A one-dimensional cluster A₂B₂ with contact forces

The real line holds two bosons A of mass 1 and two bosons B of mass 1. H = Σpᵢ²/2mᵢ + Σgᵢⱼδ(xᵢ − xⱼ) over six pairs (ħ = 1), where g(AA) = −1, g(AB) = −3 and g(BB) = 2. Is A₂B₂ stable, and where is the bottom E of its spectrum?

Decimal bounds, including those on the margin of stability, are rounded outwards (lower ones down, upper ones up). Percentages come from the printed bounds.

A pair of reduced mass μ has the cusp exp(−κ|x|), with κ = −μg: κ(AA) = 1 × 1/2 = 1/2, κ(AB) = 3 × 1/2 = 3/2 and κ(BB) = −2 × 1/2 = −1. So A₂ is bound at −½ × 1/2 × 1 = −1/4 and AB is bound at −½ × 3/2 × 3 = −9/4.

Hall–Post: the internal kinetic energy is the sum of the pairs' relative ones with weights (mᵢ + mⱼ)/4, and each weight divides that pair's energy. Dropping the BB repulsion leaves E ≥ −(1/4)/(1/2) − 4 × (9/4)/(1/2) = −37/2 = −18.5000.

Barta: E is at least the least Hψ/ψ of any positive ψ. The product ψ of the six cusps cancels every δ, and decays in each gap at the rate a = Σκ of the pairs spanning it. With vᵢ = −∂ᵢ ln ψ/mᵢ, the four orderings up to reflection have
ordering | a | v | Hψ/ψ = −Σ½mv² | probability
AABB | 7/2, 6, 2 | −7/2, −5/2, 4, 2 | −49/8 − 25/8 − 8 − 2 = −77/4 | 70/433
ABAB | 7/2, 5/2, 2 | −7/2, 1, 1/2, 2 | −49/8 − 1/2 − 1/8 − 2 = −35/4 | 168/433
ABBA | 7/2, 5/2, 7/2 | −7/2, 1, −1, 7/2 | −49/8 − 1/2 − 1/2 − 49/8 = −53/4 | 48/433
BAAB | 2, 5/2, 2 | −2, −1/2, 1/2, 2 | −2 − 1/8 − 1/8 − 2 = −17/4 | 147/433
The least value, in AABB, proves E ≥ −77/4 = −19.2500. The probabilities go as 1/Πa, halved for ABBA and BAAB with no separate mirror image, and averaging gives E ≤ −16313/1732 ≤ −9.4185.

The v need not be a gradient. Squaring ∂ᵢ + mᵢvᵢ proves E ≥ −max Σ½mv² whenever the separation speeds of two neighbours, before and after their exchange, add up to at least −2g: 2 for AA, 6 for AB and −4 for BB. The optimum rounds to this, with v reversed and negated in mirror images.
ordering | v | Σ½mv²
AABB | −2.66, −1.66, 3.17, 1.17 | 10.6245
ABAB | −3.52, −0.24, 0.93, 2.83 | 10.6609
ABBA | −3.1, 1, −1, 3.1 | 10.61
BAAB | −3.22, −0.5, 0.5, 3.22 | 10.6184
In ABAB, for instance, AB has 3.28 + 2.72 = 6 with BAAB, BA has 1.17 + 4.83 = 6 with AABB and AB has 1.9 + 4.1 = 6 with ABBA. Hence E ≥ −10.6609.

For an upper bound, let the rate in a gap depend freely on the two groups that it separates: a = 3.3 for A–AB₂, 2.5 for B–A₂B, 5.4 for A₂–B₂ and 3.1 for AB–AB.
ordering | probability | v | Σ½mv² | contacts Σga
AABB | 0.2197 | −3.3, −2.1, 2.9, 2.5 | 14.98 | −3.3 − 16.2 + 5 = −14.5
ABAB | 0.3827 | −3.3, 0.2, 0.6, 2.5 | 8.770 | −9.9 − 9.3 − 7.5 = −26.7
ABBA | 0.1450 | −3.3, 0.2, −0.2, 3.3 | 10.93 | −9.9 + 6.2 − 9.9 = −13.6
BAAB | 0.2526 | −2.5, −0.6, 0.6, 2.5 | 6.610 | −7.5 − 3.1 − 7.5 = −18.1
The unrounded entries give E ≤ −10.0461, and sums of 3, 8 and 24 such functions, with identical particles told apart and then symmetrized, give −10.1511, −10.2238 and −10.2444 (1.2 s).

Against E ≤ −10.2444, relative gaps are 81% for Hall–Post, 88% for Barta and 3.8% for the unrounded v, whose bound is −10.6338 (10 ms). Dropping the BB repulsion lowers that to −12.654. Uncertified, the optimum's multipliers (and the trial state) give probability 0.349 (0.388) to ABAB, 0.302 (0.248) to AABB and 0.190 (0.224) to BAAB, the trial state's three likeliest orderings, while ⟨δ⟩ is 1.51 (1.51) for AA, 1.76 (1.73) for AB and 0.69 (0.91) for BB.

The same bound on the fragments gives thresholds of at least −5.8196 for B + A₂B, −9/2 for AB + AB, at least −4.0001 for A + AB₂ and −1/4 for A₂ + B₂. So A₂B₂ is stable, by at least 4.4248, or about 43% of |E|.